Heat-bath dynamics of sequences of 4 letters with forbidden neighbours

Each site of an infinite chain holds one of a, b, c, d. There may be no string ac, ad, bb, bd, ca, cc, da, db or dd. All allowed configurations have equal weight. At rate 1 each site is redrawn given all the others. Bound the generator's gap Δ in equilibrium.

All bounds are rounded outwards (lower ones down, upper ones up). The percentage width comes from the printed bounds, as does the factor after “at least”, which is rounded down.

Minus the generator is H = Σhᵢ, with projectors hᵢ = 1 − (conditional average over site i). In each context, with a dot for that site, the odds of a:b:c:d are
1:1:0:0 in a·a
1:0:1:0 in b·b
0:1:0:1 in c·c
Elsewhere its value is forced.
The moves connect all fillings of 6 or more sites, so only constants are invariant.

H² is H plus anticommutators, and only nearby ones can be negative. They obey {hᵢ,hⱼ} ≥ −c(hᵢ + hⱼ), with c the largest canonical correlation below 1 between the two sites, given the rest. The leading cases, one for each nonzero value:
context | joint weights | c²
a··a | [[1,1,0,0], [1,0,0,0], [0,0,0,0], [0,0,0,0]] | 1²/(2·1·2·1) = 1/4
So c ≤ 1/2: H² ≥ (1 − 2c)H just fails.

The transfer matrix on a, b, c, d is [[1,1,0,0], [1,0,1,0], [0,1,0,1], [0,0,1,0]]. From (x − 1)(x³ − 3x − 1) = 0 its top eigenvalue is 1.879, with eigenvector (1, 0.8794, 0.6527, 0.3473). Unrounded, these give P(aa) = 0.2294, P(ab) = 0.2017, P(ba) = 0.2017, P(bc) = 0.1316, P(cb) = 0.1316, P(cd) = 0.0520, P(dc) = 0.0520.

Upper bounds. A test function Σₓe^(ikx)uₓ gives Δ ≤ f/S, its Dirichlet form over its variance, per site. Below, [w] is 1 where the string w occurs and 0 elsewhere. For u = [b] − [c] at k = π, f sums probability × rate × |change|² over one direction of each move that contributes: (d→b) 0.0520 × 1/2 × 1; a(b→a)a 0.122 × 1/2 × 1; b(c→a)b 0.0944 × 1/2 × 1. S is the Fourier sum of the covariances at all distances, and both come from unrounded values. The best few distinct bounds from each length of string, with k the best multiple of π/2 or π/3 for each u:
u | mean | covariance at distance 0, 1, … | k | S | f | Δ ≤
[b] | 0.333 | 0.222, −0.111, 0.0776 | π | 1.253 | 0.08701 | 0.0695
[c] | 0.184 | 0.150, −0.0337, 0.0703 | π | 0.810 | 0.0472 | 0.0583
[b] − [c] | 0.150 | 0.495, −0.286, 0.270 | π | 3.811 | 0.1342 | 0.0353
[c] − [d] | 0.132 | 0.218, −0.121, 0.101 | π | 1.504 | 0.07318 | 0.0487
[bc] | 0.132 | 0.114, −0.0173, 0.0199 | π | 0.379 | 0.0732 | 0.194
[cd] | 0.0520 | 0.0493, −0.00270, 0.0120 | π | 0.1316 | 0.02600 | 0.198
Optimizing u on 2, 3, 4, 5 sites (3, 6, 11, 21 parameters, 0.03 s) gives Δ ≤ 0.0200, 0.0197, 0.0195, 0.0193 at k = π.

Lower bounds. Let εₘ be the least nonzero level of m consecutive terms with the worst fixed boundary. Terms more than 1 apart commute, so their products are ≥ 0, and ‖h‖ ≤ 1. Squaring the block and adding its translates, as Knabe did, then gives Δ ≥ (mεₘ − 1)/(m − 1), which no length below makes positive. Gosset and Mozgunov's weights j(m + 1 − j) on the terms give (275/288)(ε₉ − 3/55) at m = 9. A semidefinite program also finds a γ for which H² − γH splits into positive m-term pieces and positive distant products, so Δ ≥ γ.
m | largest matrix | εₘ ≥ | that boundary | Gosset–Mozgunov | unknowns in the program | γ | seconds
2 | 3 | 1/2 | a…a | none | 3 | none | 0.01
3 | 6 | 0.2928 | a…a | none | 17 | none | 0.02
4 | 10 | 0.1909 | a…a | none | 71 | none | 0.02
5 | 20 | 0.1339 | a…a | none | 269 | none | 0.05
6 | 35 | 0.0990 | a…a | none | 976 | none | 0.3
7 | 69 | 0.0809 | a…a | none | 3478 | 0.00893 | 9
8 | 124 | 0.0656 | a…a | none | – | not run | 0.05
9 | 241 | 0.0576 | a…a | 0.00291 | – | not run | 0.2

So 0.00893 ≤ Δ ≤ 0.0193, a width of 54% of the upper bound. The level ε₉ exceeds Δ by a factor of at least 2.9.